Three proposed lower bounds for He₂³⁺ at R = 1.2

In atomic units and in the continuum, h = −∇²/2 − 2/r₁ − 2/r₂, with the centres fixed 1.2 apart. E is its lowest level.
Test these claims.
(a) By Teller's theorem the total energy, with the repulsion 4/1.2, is at least that of the separated parts, so E ≥ −2 − 4/1.2.
(b) The 1s orbital of the first centre is that atom's exact ground state, so perturbing it to first order gives E ≥ −2 − 2·(1 − 3.4·e^(−4.8))/1.2.
(c) The first atom has at least −2, and by Newton's theorem its cloud feels at most 2/1.2 from the other centre, so E ≥ −2 − 2/1.2.

Final and intermediate bounds are rounded outwards (lower ones down, upper ones up) unless marked otherwise, with their coefficients and those of P rounded in the safe direction. The gap comes from the printed bounds.

1. A bound that holds. Put ξ = (r₁ + r₂)/1.2, η = (r₂ − r₁)/1.2, x = η² and ψ = (ξ + c)^σ·e^(−pξ)P(x), with σ = 4.8/(2p) − 1. Then hψ/ψ + 2p²/1.2² = (GP/P − f)/(2r₁r₂), where y = 1/(ξ + c),
f = σ[2pc + σ + 1 − 2(p(c² − 1) + cσ)y + (σ − 1)(c² − 1)y²] and GP = (1 − x)(p²P − 2P′ − 4xP″) + 4xP′.
By Barta's inequality, P > 0 and GP ≥ P·max f prove that h is at least −2p²/R², with R the distance between the centres. P comes from the power series, and a polynomial is nonnegative on [0, 1] if its coefficients' running sums are.
At p = 1.72, σ = 4.8/3.44 − 1 ≈ 0.39535, and c = 0.9 gives f ≤ 1.776 − 0.022y + 0.046y² ≤ 1.778 for 0 < y ≤ 1/1.9.
P = 1 + 0.59x + 0.1x² has GP − 1.778P = 0.0004 + 0.078036x + 0.372584x² − 0.29584x³, with running sums 0.0004, 0.078436, 0.45102, 0.15518.
So E ≥ −2·1.72²/1.2² = −1849/450 ≥ −4.109.

2. A trial state. Take e^(−1.55ξ)Y with Y = 1 + 0.6η². The volume element is (ξ² − η²)dξ dη. So for charges Z₁ and Z₂ and a decay rate w in ξ, ⟨h⟩ = 2⟨w²(ξ² − 1) + (1 − η²)Y′²/Y² − R(Z₁ + Z₂)ξ − R(Z₁ − Z₂)η⟩/(R²⟨ξ² − η²⟩), with separate averages over ξ and η. The weight e^(−3.1ξ) on ξ > 1 gives ⟨ξ⟩ = 41/31 and ⟨ξ²⟩ = 1781/961. Also
Y² = 1 + 1.2η² + 0.36η⁴ and (1 − η²)Y′² = 1.44η² − 1.44η⁴.
The weight Y² has mean 1.472 on |η| < 1, and gives ⟨η²⟩ = 205/483 and ⟨(1 − η²)Y′²/Y²⟩ = 3/23. So
⟨h⟩ ≈ 2(1.55²·0.8533 + 0.13043 − 4.8·1.3226)/(1.2²(1.8533 − 0.42443)), and ⟨h⟩ ≤ −4.051.

3. The claims.
(a) comes to −5.333 (rounded up). That's true, as E ≥ −4.109, but the argument fails. Teller's theorem is about the Thomas–Fermi functional, not the Schrödinger equation.
(b) comes to −3.621 (rounded down), and is false: the trial state lies at least 0.43 below it. E is concave in the second charge, so its tangent is an upper bound.
(c) comes to −3.667 (rounded down), and is false: the trial state lies at least 0.384 below it. Newton's theorem needs a spherical cloud, and the electron can move towards the other centre.

Result: −4.109 ≤ E ≤ −4.051. The gap is 1.4% of the trial state's total binding, 4.051.